Quenched free energy of a disordered mixture of dimers and trimers on a chain

Rods of two and three sites cover part of an infinite chain without overlapping. A step adds a site, with weight u if a dimer starts there, v if a trimer does, or w if it is empty. Steps are independently of type A with u = 6 or B with u = 1, with probabilities 3/4 and 1/4, and v = 2 and w = 1 throughout. Bound γ = lim ⟨ln Z⟩/N = −βf per step.

Bounds are rounded outwards (lower ones down, upper ones up), and the gaps between them come from the printed numbers.

The state is how many further sites are already covered, 0, 1 or 2. From the old state (row) to the new (column), the transfer matrices are A = [1 6 2; 1 0 0; 0 1 0] and B = [1 1 2; 1 0 0; 0 1 0].

By Jensen, averaging Z itself bounds γ from above: (3/4)A + (1/4)B = [4 19 8; 4 0 0; 0 4 0]/4 has the characteristic polynomial 4λ³ − 4λ² − 19λ − 8 and top eigenvalue (3 + √73)/4 ≈ 2.8860, so γ ≤ 1.0599. Multiplying each type's matrix by some c > 0 only adds ⟨ln c⟩ to γ, but can improve this annealed bound (Morita). Annealing shifts the types' frequencies to 0.815 and 0.185, and c = (2, 3) counters that. It gives [9 39 18; 9 0 0; 0 9 0]/4, with eigenvalue 6.3035, and subtracting (3/4) ln 2 + (1/4) ln 3 leaves γ ≤ 1.0466. Such weights on runs of 2, 3 and 4 steps give 1.04598, 1.04570 and 1.045615. From below, ln Z is convex in the entries' logarithms, so each entry may be replaced by its geometric mean: [1 3.834 2; 1 0 0; 0 1 0] has eigenvalue 2.6967, and γ ≥ 0.9920.

End the product of matrices with the column e = (3, 1, 1), which doesn't change γ. A step M after the k steps W multiplies Z by a weighted mean of the ratios of WMe's components to We's, whatever came earlier. So the mean logarithms of the least and greatest ratio bound γ.
k = 0: Ae = (11, 3, 1): 1 to 11/3; Be = (6, 3, 1): 1 to 3. So ln 1 ≤ γ ≤ (3/4) ln(11/3) + (1/4) ln 3, or 0.000 ≤ γ ≤ 1.250.
k = 1: AAe = (31, 11, 3): 31/11 to 11/3; ABe = (26, 6, 3): 2 to 3; BAe = (16, 11, 3): 8/3 to 11/3; BBe = (11, 6, 3): 11/6 to 3. So (9/16) ln(31/11) + (3/16) ln 2 + (3/16) ln(8/3) + (1/16) ln(11/6) ≤ γ ≤ (3/4) ln(11/3) + (1/4) ln 3, or 0.934 ≤ γ ≤ 1.250.
k = 2: AAAe = (103, 31, 11): 31/11 to 11/3; AABe = (68, 26, 6): 2 to 26/11; ABAe = (88, 16, 11): 8/3 to 11/3; ABBe = (53, 11, 6): 11/6 to 53/26; BAAe = (48, 31, 11): 31/11 to 11/3; BABe = (38, 26, 6): 2 to 19/8; BBAe = (33, 16, 11): 8/3 to 11/3; BBBe = (23, 11, 6): 11/6 to 23/11. So 0.934 ≤ γ ≤ 1.181.
k = 3: AAAAe = (311, 103, 31): 31/11 to 103/31; AAABe = (236, 68, 26): 68/31 to 26/11; AABAe = (206, 88, 16): 8/3 to 44/13; AABBe = (131, 53, 11): 11/6 to 53/26; ABAAe = (256, 48, 31): 31/11 to 3; ABABe = (206, 38, 26): 103/44 to 19/8; ABBAe = (151, 33, 16): 8/3 to 3; ABBBe = (101, 23, 11): 11/6 to 23/11; BAAAe = (156, 103, 31): 31/11 to 103/31; BAABe = (106, 68, 26): 68/31 to 26/11; BABAe = (126, 88, 16): 8/3 to 44/13; BABBe = (76, 53, 11): 11/6 to 53/26; BBAAe = (101, 48, 31): 31/11 to 101/33; BBABe = (76, 38, 26): 76/33 to 19/8; BBBAe = (71, 33, 16): 8/3 to 71/23; BBBBe = (46, 23, 11): 11/6 to 23/11. So 0.954 ≤ γ ≤ 1.092.

Gaps are relative to the plain annealed bound's excess over the last row's midpoint, 0.0143.
k | sequences | γ ≥ | γ ≤ | gap | time
3 | 16 | 0.954 | 1.092 | 965% | <0.01 s
4 | 32 | 1.024 | 1.086 | 434% | <0.01 s
5 | 64 | 1.027 | 1.056 | 203% | <0.01 s
6 | 128 | 1.040 | 1.054 | 98% | <0.01 s
7 | 256 | 1.0419 | 1.0481 | 43% | <0.01 s
8 | 512 | 1.0443 | 1.0473 | 21% | <0.01 s
10 | 2,048 | 1.04529 | 1.04593 | 4.5% | 0.02 s
12 | 8,192 | 1.04552 | 1.04567 | 1.0% | 0.05 s
14 | 32,768 | 1.045575 | 1.045606 | 0.22% | 0.2 s
16 | 131,072 | 1.0455870 | 1.0455937 | 0.047% | 0.9 s
18 | 524,288 | 1.0455896 | 1.0455911 | 0.010% | 3 s

The periodic chain AABA = [24 104 30; 10 44 14; 2 8 2] grows at 1.0631 per step, above γ. Long pure stretches, with eigenvalues 3.1249 and 2, give 1.0278, below γ.